Magnetization steps of spins 1 on a doubly bridged pair of tetrahedra

All 8 sites have spin s = 1. H = Σ J Sᵢ·Sⱼ over 14 bonds:
J = 3 on 1–3, 1–4, 2–3, 2–4, 5–7, 5–8, 6–7, 6–8
J = 1 on 1–2, 3–4, 3–6, 4–5, 5–6, 7–8
Bound the lowest energy E(S) of each total spin. With M the total Sᶻ, which M are provably the ground state's in H − hM?

Bounds on E(S) are rounded outwards (lower ones down, upper ones up), and the largest ε is rounded up. Gaps, steps and percentages come from the printed numbers.

The polarized state has E(8) = 6×1 + 8×3 = 30. A magnon Σ uᵢS⁻ᵢ lowers this by ε if εuᵢ = Σⱼ J sⱼ(uᵢ − uⱼ). Here Σⱼ J sⱼ is 7 on {1,2,7,8} and 8 on {3,4,5,6}, which leads to ε(ε − 8)³(ε − 10)(ε − 12)(ε² − 14ε + 12) = 0. The largest ε is the top root of ε² − 14ε + 12, just under 13.0828. With each spin split into 2s spins 1/2, magnons are bosons whose hard cores and SᶻSᶻ repulsion (J > 0) only raise the energy, so E(8 − k) ≥ 30 − 13.0828k, and ε is the saturation field.

For S = 6, split H − 11M into solvable pieces, whose minima add up to a lower bound. S(A) sums the spins on the sites A, and a ⊗ b → c gives the sizes of two spins and of their sum. M′ is a piece's own M:
  S₃·S₆ − 2M′ is least at 1 ⊗ 1 → 1: −1 − 2×1 = −3; likewise S₄·S₅
  (2/3) S₃·S(1,2) − 2M′ is least at 1 ⊗ 2 → 2: (2/3)×(−1) − 2×2 = −14/3; likewise S₄·S(1,2), S₅·S(7,8) and S₆·S(7,8)
  (1/2) S(1,2,3,4)² − 3M′ is least at spin 2: (1/2)×6 − 3×2 = −3; likewise S(5,6,7,8)²
  (4/3) S(1,2)·S(3,4) − 4M′ is least at 2 ⊗ 2 → 2: (4/3)×(−3) − 4×2 = −12; likewise S(5,6)·S(7,8)
Bonds in several pieces get their full J: 4/3 + 1 + 2/3 = 3 on 1–3 (and bonds equivalent by symmetry). The pieces' fields total 4 + 3 + 2×2 = 11 on every site. Subtract the squares' s(s+1) terms, 8. The sum is −2×3 − 4×14/3 − 2×3 − 2×12 − 8 = −188/3, so at M = S, E(S) ≥ −188/3 + 11S.

A moment bound minimizes ⟨H⟩ requiring only ⟨O†O⟩ ≥ 0 for spin polynomials O of a given degree (at degree 3, scalars and vectors on connected sites), and that S² acts as S(S+1) in the moments used. From degree 2 it also uses two facts about a sector's lowest state: ⟨[H, Sᵢ·Sⱼ×Sₖ]⟩ = 0, and ⟨[O, [H, O]]⟩ ≥ 0 for O = Σ c Sᵢ·Sⱼ. At S = 6 the sizes are 7 (<0.1 s), 67 (<0.1 s) and 249 (0.2 s) moments. Certified bounds on E(S), with the pieces retuned for each S:
S | multiplets | magnons ≥ | pieces ≥ | degree 1 ≥ | degree 2 ≥ | degree 3 ≥ | trial ≤
7 | 7 | 16.917 | 16.666 | 1.165 | 16.337 | 16.917 | 16.918
6 | 28 | 3.834 | 3.333 | −10.253 | 4.303 | 4.705 | 4.735
5 | 76 | −9.249 | −7.334 | −20.021 | −6.089 | −5.625 | −5.396
4 | 154 | −22.332 | −17.000 | −28.133 | −14.820 | −14.353 | −14.255
3 | 238 | −35.414 | −24.000 | −34.581 | −21.870 | −21.423 | −21.201
2 | 280 | −48.497 | −29.000 | −39.360 | −27.215 | −26.823 | −26.730
1 | 232 | −61.580 | −31.500 | −42.480 | −30.808 | −30.477 | −30.346
0 | 91 | −74.663 | −34.000 | −44.001 | −32.599 | −32.532 | −32.531

Relative to the spectrum's width, about 30 + 32.531 = 62.531, the worst gaps to the trial energies are 67% for magnons (at S = 0), 4.5% for pieces (at S = 3), 25% for degree 1 (at S = 7), 1.1% for degree 2 (at S = 5) and 0.37% for degree 3 (at S = 5).

M = S is lowest wherever its trial energy − hS is below the lower bound − hS′ of every other spin S′. That proves these steps below saturation:
  M = 0 between h = 0 and −30.477 + 32.531 = 2.054
  M = 1 between h = −30.346 + 32.532 = 2.186 and −26.823 + 30.346 = 3.523
  M = 2 between h = −26.73 + 30.477 = 3.747 and −21.423 + 26.73 = 5.307
  M = 3 between h = −21.201 + 26.823 = 5.622 and −14.353 + 21.201 = 6.848
  M = 4 between h = −14.255 + 21.423 = 7.168 and −5.625 + 14.255 = 8.63
  M = 5 between h = −5.396 + 14.353 = 8.957 and 4.705 + 5.396 = 10.101
  M = 6 between h = 4.735 + 5.625 = 10.36 and 16.917 − 4.735 = 12.182
  M = 7 between h = 16.918 − 4.705 = 12.213 and 30 − 16.918 = 13.082
The widest of these, at M = 0, spans 16% of the saturation field.